How much frustration a ferromagnet on the simplex-decorated kagome lattice survives, J = (−1, −1, J₃, −1)

Spins 1/2 sit on the infinite kagome lattice with every site replaced by a fully connected group of sites, one for each of its bonds. Its 2D cell has twelve sites (A1 to A12), and A6(−1,1) is A6 shifted by (−1,1) cells. Each cell's 24 bonds form four symmetry classes:
class 1, J₁ = −1: A1–A3, A2–A5, A4–A8, A6–A12, A7–A10, A9–A11 (making dimers)
class 2, J₂ = −1: A1–A5, A2–A3, A4–A6, A7–A9, A8–A12, A10–A11 (making dimers)
class 3, J₃ > 0: A1–A2, A3–A5, A4–A12, A6–A8, A7–A11, A9–A10 (making dimers)
class 4, J₄ = −1: A1–A7, A2–A6(−1,1), A3–A4, A5–A9(0,1), A8–A10, A11–A12(−1,0) (making dimers)
H = Σ J Sᵢ·Sⱼ counts each bond once, with ħ = 1. Bound J₃*, the largest J₃ at which the fully polarized state is a ground state.

Bounds are rounded outwards (lower ones down, upper ones up). Gaps and percentages come from the printed bounds.

Let p₁, p₂, p₃, p₄ average the singlet projector Π = 1/4 − S·S by class. A cell's energy exceeds the polarized state's by 6p₁ + 6p₂ − 6J₃p₃ + 6p₄. Three spins obey aΠ₁₂ + bΠ₂₃ ≥ Π₁₃/(1/a + 1/b) for a, b > 0, like conductances in series. The path A1–A5–A2 spans a class-3 bond. Sharing each ferromagnetic coupling among that path's symmetry copies gives 1 to its one class-1 bond and 1 to its one class-2 bond. So J₃* ≥ 1/(1 + 1) = 1/2.

To test magnons of long wavelength, tilt the spins by small angles proportional to u = 0, 0, 0, 0, 0, 1, 0, 0, 0, 0, 0, 1 on A1, A2, A3, A4, A5, A6, A7, A8, A9, A10, A11, A12, growing by 1 and 0 per cell along the axes. A bond's Π is then proportional to (Δu)², and by class Σ(Δu)² is 0, 2 × 1² = 2, 2 × 1² = 2 and 0. So J₃* ≤ 2/2 = 1.

Each of these optimized states lies below the polarized one for J₃ over its entry, by interval arithmetic.
state | J₃* ≤
two magnons over 3000 nearby relative positions, with Bloch phases (0°, 0°) per cell | 0.762
three magnons over 9000 nearby relative positions, with Bloch phases (0°, 0°) per cell | 0.766
four magnons over 12000 nearby relative positions, with Bloch phases (0°, 0°) per cell | 0.729
one 12-site cluster, repeated by (1,0) (0,1), with p₃ = 0.96 | 0.704
two 12-site clusters joined by six 4-site gates, repeated by (1,0) (1,−2), with p₃ = 0.94 | 0.660

Spread the coefficients of 6p₁ + 6p₂ − 6J₃p₃ + 6p₄ over a cluster to make an operator W, perhaps with added terms whose weights cancel over equivalent places. If W ≥ 0, then summing its symmetry copies shows that no state lies below the polarized one, so J₃* ≥ J₃. Here are six of 50 clusters tried with tuned weights, each the best trade-off of bound and simplicity in its size range, except IV, picked as a weaker contrast:
I, a class-1 bond with its four neighbours: A1, A3, A2, A5, A4, A7
II, a tetrahedron with its four neighbours: A1, A2, A3, A5, A4, A7, A9(0,1), A6(−1,1)
III, a class-4 bond with its six neighbours and two further sites: A1, A7, A3, A10, A2, A11, A5, A9, A12(−1,0), A6(−1,1)
IV, a hexagon with its six neighbours: A1, A3, A4, A8, A10, A7, A2, A5, A6, A9, A11, A12
V, A1 with its four neighbours and eight further sites: A1, A3, A2, A5, A7, A10, A11, A9, A4, A6(−1,1), A9(0,1), A8, A12(−1,0)
VI, a class-4 bond with its six neighbours and six further sites: A1, A7, A3, A10, A2, A11, A5, A9, A4, A8, A12(−1,0), A6(−1,1), A5(0,−1), A9(0,1)
The table has the best J₃ at which a search by Newton's method certified each, to 0.001, with the number of free weights in brackets.
cluster | sites | equal weights | tuned weights | added pair terms | added four-site terms | gap relative to 0.660 | seconds
I | 6 | 0.590 | 0.590 (1) | none free | none free | 11% | 0.2
II | 8 | 0.595 | none free | none free | none free | 9.8% | 0.3
III | 10 | 0.584 | 0.617 (4) | 0.619 (7) | 0.622 (25) | 5.8% | 3
IV | 12 | 0.597 | 0.597 (1) | none free | not run | 9.5% | 0.6
V | 13 | 0.548 | 0.626 (15) | 0.632 (55) | not run | 4.2% | 45
VI | 14 | 0.550 | 0.627 (7) | 0.633 (25) | not run | 4.1% | 15

At J₃ = 0.62, number the sites of VI from 1 to 14 and share out these weights evenly:
Π, class 1, total 6: 3.2 over 1–3, 2–4; 2.8 over 5–7, 6–8; 0 over 9–10
Π, class 2, total 6: 3.2 over 1–7, 2–8; 2.8 over 3–5, 4–6
Π, class 3, total −3.72: −2.62 over 1–5, 2–6; −1.1 over 3–7, 4–8
Π, class 4, total 6: 2.9 over 1–2; 0.6 over 3–9, 4–10; 1.8 over 5–12, 6–11; 0.7 over 7–14, 8–13
Interval Cholesky factorization proves W ≥ 0.026 outside the polarized multiplet, where it vanishes, so J₃* ≥ 0.62. The table's 0.627 comes from a separate certificate at that J₃, with the weights tuned to seven decimals.

The best lower bound is the table's entry for VI with added pair terms, whose certificate isn't printed. So 0.633 ≤ J₃* ≤ 0.660. Cluster VI closes 83% of the distance from 0.5 to 0.660. The softest single magnon found would put the threshold at 1.000, which the state of two 12-site clusters joined by six 4-site gates proves too high by at least 0.340.